He₂³⁺ at a bond length of 2, lowest πg state: finding a lower bound with a short, complete proof

An electron moves around two fixed nuclei on the z axis: A, of charge 2, at z = −1, and B, of charge 2, at z = 1. Its distances are a from A and b from B. E is the lowest level with angular momentum 1 about the z axis that is odd in z. In atomic units, without the constant Coulomb energy between A and B,
  H = −∇²/2 + V, with V = −2/a − 2/b.
A large variational calculation gives a computed E, which guides the searches but is not used in the proofs. The task is to prove a lower bound without a basis set, and to find an upper bound.

The configurations are |a − b| ≤ 2 ≤ a + b. Let c = (a² + b² − 4)/(2ab), the cosine of the angle between the directions to A and B. Also z = (a² − b²)/4. The lowest state is unique and has no nodes beyond those that its symmetry forces, so it is χ times a function of a and b that is symmetric in a and b, where χ = (x + iy)z. As ∇²χ = 0, ∇²(χf) = χΔf, where Δf = ∇²f + 2∇χ·∇f/χ. Then
  |∇a|² = 1, |∇b|² = 1, ∇a·∇b = c, Δa = 2/(az) + 6/a, Δb = 6/b − 2/(bz).

The local energy of φ = χ exp(−S) is
  W = Hφ/φ = V + ΔS/2 − |∇S|²/2.
For any state ψ of this form, integration by parts gives ⟨ψ|H − W|ψ⟩ = ∫|∇ψ − ψ∇φ/φ|²/2 ≥ 0, so E ≥ inf W (Barta's inequality). Here S must be finite inside the region. It may have cusps, but no kink across a surface, which would add a delta function to W. To be checked by hand, the proof must be short, so allow at most 25 terms in the numerator of W minus a constant, as one fraction in a and b. Limits are for ε → 0⁺. Proved bounds are rounded outwards, the window comes from the printed bounds, and its percentage is rounded up.

A beam search adds simple terms to S one at a time, within that limit, with constants sized from the variational calculation. At each step it keeps up to three forms of S, judged by their gap to the computed E and the length of the numerator, and in all it tries about 6. The steps below retrace the winning form, and show in hindsight that all but the last fall short of the final bound. Each new term is compared with others that are picked afterwards, from those that do clearly worse, or from the best few of those that are too long for the search.

Start with S = α(a + b), for which
  W = α/(az) − α/(bz) + (3α − 2)/a + (3α − 2)/b − α² − α²c.
A search over simple configurations finds a few that bound inf W from above.
  At a = 2 + ε, b = ε (at B), εW tends to C₁ = 2α − 2, which must not be negative.
  At a = 1/ε + 2, b = 1/ε (far away, on the axis, on the side of B), W tends to W₁ = −2α².
So inf W ≤ W₁ + 2C₁ = −2α² + 4α − 4 = −2 − 2(α − 1)². Whatever the coefficients, that is at most −2.

Some candidates for a term βf, with all the coefficients optimized (computed):
  f | terms in the numerator | best β | inf W
  (a − b)² | 16 | −0.048 | −1.33
  ln(3 + a + b) | 21 | 2.5 | −1.11
  ln(a + b) | 15 | 0.62 | −1.08
  ln(5 + a) + ln(5 + b) | 30 | 4.2 | −1.02
The winning form has f = ln(a + b), for which Δf = −(4 − 5a² − 10ab − 5b²)/(ab(a + b)²), so that S = α(a + b) + β ln(a + b) and
  W = α/(az) − α/(bz) + (3α − 2)/a + (3α − 2)/b + β/(az(a + b)) − β/(bz(a + b)) + 3β/(a(a + b)) + 3β/(b(a + b)) − β/(a + b)² − βc/(a + b)² − (α + β/(a + b))² − c(α + β/(a + b))².
A search over simple configurations finds a few that bound inf W from above.
  At a = 3, b = 1 (on the axis, on the side of B), W is W₁ = −2α² − αβ − β²/8 + 11α/3 + 19β/24 − 8/3.
  At a = 6, b = 4 (on the axis, on the side of B), W is W₂ = −2α² − 2αβ/5 − β²/50 + 37α/30 + 31β/300 − 5/6.
So inf W ≤ 2W₁/3 + W₂/3 = −2α² − 4αβ/5 − 9β²/100 + 257α/90 + 253β/450 − 37/18 = −7447/7200 − (360α + 72β − 257)²/64800 − (9β + 4)²/8100. Whatever the coefficients, that is at most −1.03.

Some candidates for a term γf, with all the coefficients optimized (computed):
  f | terms in the numerator | best γ | inf W
  (a − b)² | 22 | −0.033 | −0.933
  a/(5 + a) + b/(5 + b) | 71 | 2.8 | −1.014
The winning form has f = (a − b)², for which Δf = 4a/(bz) − 4b/(az) + 28 − 12a/b − 12b/a − 4c, so that S = α(a + b) + β ln(a + b) + γ(a − b)².
The optimum has α ≈ 0.631, β ≈ 0.475 and γ ≈ −0.0334. To leave room to round the coefficients, aim for E ≥ −0.935. No short proof of that is found, so settle for E ≥ −0.937.

Round the coefficients to fractions one at a time, optimizing the rest again. Repeat with larger denominators, and keep the shortest proof found. With S = 19(a + b)/30 + 29 ln(a + b)/60 − (a − b)²/30,
  ∂S/∂a = 19/30 − (a − b)/15 + 29/(60(a + b)) = (29 + 38a + 38b − 4a² + 4b²)/(60(a + b))
  ∂S/∂b = 19/30 + (a − b)/15 + 29/(60(a + b)) = (29 + 38a + 38b + 4a² − 4b²)/(60(a + b))
  ΔS = 19/(15az) − 19/(15bz) − 2a/(15bz) + 19/(5a) + 2b/(15az) + 19/(5b) − 14/15 + 2a/(5b) + 2b/(5a) + 2c/15 + 29/(30az(a + b)) − 29/(30bz(a + b)) + 29/(10a(a + b)) + 29/(10b(a + b)) − 29/(30(a + b)²) − 29c/(30(a + b)²)
Multiply W + 0.937 by D = 36000ab(a + b)², which is positive, one part at a time:
  D(V + 0.937) = −72000a³ − 216000a²b − 216000ab² − 72000b³ + 33732a³b + 67464a²b² + 33732ab³
  DΔS/2 = −34800 − 91200a − 91200b + 29100a² + 58200ab + 29100b² + 68400a³ + 205200a²b + 205200ab² + 68400b³ + 8400a⁴ − 16800a²b² + 8400b⁴
  D|∇S|²/2 = 5ab(29 + 38a + 38b − 4a² + 4b²)² + 5(29 + 38a + 38b + 4a² − 4b²)(29 + 38a + 38b − 4a² + 4b²)(−4 + a² + b²) + 5ab(29 + 38a + 38b + 4a² − 4b²)²
    = −16820 − 44080a − 44080b − 24675a² − 49350ab − 24675b² + 11020a³ + 33060a²b + 33060ab² + 11020b³ + 7540a⁴ + 28880a³b + 42680a²b² + 28880ab³ + 7540b⁴ − 80a⁶ + 160a⁵b + 80a⁴b² − 320a³b³ + 80a²b⁴ + 160ab⁵ − 80b⁶
  N = D(W + 0.937) = −17980 − 47120a − 47120b + 53775a² + 107550ab + 53775b² − 14620a³ − 43860a²b − 43860ab² − 14620b³ + 860a⁴ + 4852a³b + 7984a²b² + 4852ab³ + 860b⁴ + 80a⁶ − 160a⁵b − 80a⁴b² + 320a³b³ − 80a²b⁴ − 160ab⁵ + 80b⁶
W is lowest near a = 3.4, b = 1.9, so try simple squares, including some that are small there, along with factors that can't be negative in any configuration, and choose among them by linear programming:
  N = 80(2 − a² + 2ab − b²)²(a² + 2ab + b²) + (16 − 3a − 3b)²(62 + 133a + 133b)(−2 + a + b) + (4 − a − b)²(850 + 7a² + 6b²) + 16b³(2 + a − b) + (2 + a − b)(2 − a + b)(39 + 4a² + 7b²) + 20a³(2 − a + b) + 8 + 100ab + 4b² + 8a²b + 22a³b + 160a²b² + 22ab³
In the final forms, every term is a product of squares and of factors that are nonnegative in the allowed ranges, so W ≥ −0.937 everywhere, and E ≥ −0.937.

For an upper bound, try ψ = χP exp(−S), with S = α(a + b) and P a polynomial. With the parameters optimized (computed), a constant polynomial gives −0.9214.
For one more term in it, eight candidates are tried. The best, and a few of those that do clearly worse, would give:
  (a + b)²: −0.92216
  a³ + b³: −0.92314
  a² + b²: −0.92307
Keep a³ + b³.

Take S = 9(a + b)/10 and P = 74 + a³ + b³. By the variational principle E ≤ ⟨WP² + |∇P|²/2⟩/⟨P²⟩, where ⟨X⟩ is the mean of X with weight |χ|² exp(−2S). Here
  W = V + ΔS/2 − |∇S|²/2 = 9/(10az) − 9/(10bz) + 7/(10a) + 7/(10b) − 81(1 + c)/100
  P² = 5476 + 148a³ + 148b³ + a⁶ + 2a³b³ + b⁶
  |∇P|²/2 = 9a⁴/2 + 9b⁴/2 + 9a²b²c
Put a = λ + μ and b = λ − μ. The volume element times |χ|² is proportional to λ²μ²(1 − μ²)(λ² − 1)(λ² − μ²), with μ from −1 to 1 and λ from 1 to ∞. Every integrand is then a polynomial times exp(−kλ), and the integrals Aₙ of λⁿ exp(−kλ) obey Aₙ = A₀ + nAₙ₋₁/k.
With the exact means, ⟨P²⟩ ≈ 13168 and ⟨WP² + |∇P|²/2⟩ ≈ −12154, which proves E ≤ −0.9229.

Together, −0.937 ≤ E ≤ −0.9229, a window of 0.0141. The continuum for this symmetry starts at 0, so the state is bound, and the window is at most 1.6% of its binding energy.